Bosons with frustrated hopping on the chain of linked triangles at filling 1/2

Each site of the infinite chain of linked triangles (each triangle has a base AA and a tip B, and a link joins each base to the next) holds any number of bosons, n = b†b. An A site (2/3 of all) has 1 tip bond, 1 base bond and 1 link bond, and a B site has 2 tip bonds.
H = Σ_tip K_ij + Σ_base K_ij + ¼ Σ_link K_ij + Σ u_i, with K_ij = b_i†b_j + h.c. and u = n(n − 1).
Bound e, the lowest energy per site at mean density ⟨n⟩ = 1/2.

Bounds and percentage ranges are rounded outwards (lower ends down, upper ends up). Gaps and other percentages come from the printed numbers.

Anderson's bound writes H as a sum of overlapping cluster Hamiltonians h, each at least its lowest level. A chemical potential handles the density: replacing u by v = u + 1.4n shifts e by 0.7. Each h conserves N = Σ n, so small N can be diagonalized (levels at or near the minimum are rounded down, to certified floors). For the tail of large N, h is bounded by a sum of one-site floors, since ±K_ij ≤ n_i + n_j.
A tip bond, from A to B, has h = K₁₂ + (4/9)v₁ + ½v₂. On |0, 2⟩, |1, 1⟩, |2, 0⟩ it is [2.4, √2, 0; √2, 119/90, √2; 0, √2, 32/15]. For N = 0…2 the lowest levels are 0, −0.3397, −0.263. For whole n the floor is (4/9)n² − (37/45)n ≥ 0.6n − 16/15 on A and 0.5n² − 0.8n ≥ 0.6n − 0.9 on B, so h ≥ 0.6N − 59/30, which is at least −0.1667 from N = 3 on.
A base bond has h = K₁₂ + (4/9)(v₁ + v₂). On |0, 2⟩, |1, 1⟩, |2, 0⟩ it is [32/15, √2, 0; √2, 56/45, √2; 0, √2, 32/15]. For N = 0…2 the lowest levels are 0, −0.3778, −0.36. For whole n the floor is (4/9)n² − (37/45)n ≥ 0.6n − 16/15 on each end, so h ≥ 0.6N − 32/15, which is at least −0.3334 from N = 3 on.
A link bond has 1/4 times the h of a base bond.
So e ≥ −0.7 + 2/3 × (−0.3397) + 1/3 × (−0.3778) + 1/3 × (−0.0945) ≥ −1.084.

For the star of bonds around an A site, let h be 0.67u + 0.93n at the centre, plus 0.335u + 0.53n + 0.69K for its tip neighbour, plus 0.21u + 0.34n + 0.5K for its base neighbour, plus 0.01u + 0.06n + 0.125K for its link neighbour. For N = 0…6 the lowest levels are 0, −0.215, −0.2691, −0.2696, −0.242, −0.191, −0.118, and none is below −0.024 from there to N = 14. For whole n the floor is 0.67n² − 1.055n ≥ 0.15n − 0.535 on the centre, 0.335n² − 0.495n ≥ 0.15n − 0.31 on one tip, 0.21n² − 0.37n ≥ 0.15n − 0.31 on one tip and 0.01n² − 0.075n ≥ 0.15n − 1.265 on one tip, so h ≥ 0.15N − 2.42, which is at least −0.17 from N = 15 on.
For the star of bonds around a B site, let h be 0.33u + 0.49n at the centre, plus the mean of 0.22u + 0.44n + 0.62K over its 2 tip neighbours. For N = 0…4 the lowest levels are 0, −0.104, −0.1094, −0.023, 0.157. For whole n the floor is 0.33n² − 0.46n ≥ 0.3n − 0.43 on the centre and 0.11n² − 0.2n ≥ 0.3n − 0.56 on each of 2 tips, so h ≥ 0.3N − 1.55, which is at least −0.05 from N = 5 on.
The stars add up to H with u replaced by u + 1.55n, so e ≥ −0.775 + 2/3 × (−0.2696) + 1/3 × (−0.1094) ≥ −0.992.

Trial states bound e from above. The best Gutzwiller product of one-site states that was found has probabilities P(0), P(1), … ≈ 0.507, 0.440, 0.051, 0.002, <0.001, … with |⟨b⟩| = 0.70 on A, and 0.620, 0.358, 0.022, <0.001, … with |⟨b⟩| = 0.60 on B; its phases are optimized over a 6-site cell. From its unrounded amplitudes, on-site energy 0.09122 and hopping −0.53115 give e ≤ −0.439. Products of clusters of 2 sites, holding 1/2 of the tip bonds and 1/2 of the link bonds, give −0.452. Matrix-product states of bond dimension 2, 4, 8 and 12 give −0.471, −0.485, −0.487 and −0.488.

In the table, a cluster's bonds first have equal weights within a class, each with its share of its ends. Then each u, n and bond gets its own weight. The chemical potential is optimized for every entry. Sectors up to the listed N (lower for a row's smaller clusters) are certified one by one. A double star is a bond and every bond that touches it. A star's rim is the bonds among its tips. 'With all neighbours' adds every adjacent site, and all bonds among them. An asterisk means that the tail's floor is reached, so a higher N could do better. Gaps from the reweighted bounds to −0.488 are relative to T = 0.546, the size of the hopping energy in the matrix-product state.
clusters | sites | N ≤ | states in the largest sector | e ≥ (equal) | e ≥ (reweighted) | gap | seconds
bonds | 2, 2, 2 | 24 | 25 | −1.084 | −1.084 | 109% | 0.5
pairs of adjacent bonds of one class + base bonds + link bonds | 3, 2, 2 | 5 | 21 | −1.029 | −1.016 | 97% | 0.2
triangles + link bonds | 3, 2 | 7 | 36 | −0.547 | −0.524 | 6.6% | 0.2
stars | 4, 3 | 12 | 455 | −0.994 | −0.990* | 92% | 3
stars with their rims | 4, 3 | 12 | 455 | −0.518 | −0.509 | 3.8% | 2
triangles with all neighbours | 5 | 15 | 3876 | −0.560* | −0.500 | 2.2% | 41
double stars | 4, 5, 6 | 11 | 4368 | −0.910* | −0.524* | 6.6% | 54
bonds with all neighbours | 4, 5, 6 | 11 | 4368 | −0.757* | −0.523* | 6.4% | 44

For the triangles with all neighbours, leaving the weights of n or of u unoptimized gives −0.500 or −0.524. With all weights free, also making equivalent sites agree on every P(n) up to n = 4 adds nothing visible. At the reweighted optimum (−0.500) the 5-site cluster has N = 2 and 3 with weights 0.20 and 0.80. Thus −0.500 ≤ e ≤ −0.488, and the Gutzwiller bound is too high by 8.9% to 12% of T.

With the hopping scaled by s, using reweighted stars with their rims:
s | e ≥ | Gutzwiller e ≤ | its largest |⟨b⟩|
1/4 | −0.110 | −0.084 | 0.58
1/2 | −0.235 | −0.189 | 0.64
3/4 | −0.369 | −0.310 | 0.68
5/4 | −0.652 | −0.575 | 0.72
3/2 | −0.798 | −0.713 | 0.73
2 | −1.095 | −0.998 | 0.76
As e is concave in s, the true hopping energy at s = 1 is at least (−1.095 + 0.488)/1 = −0.607 and at most (−0.488 + 0.235)/0.5 = −0.506.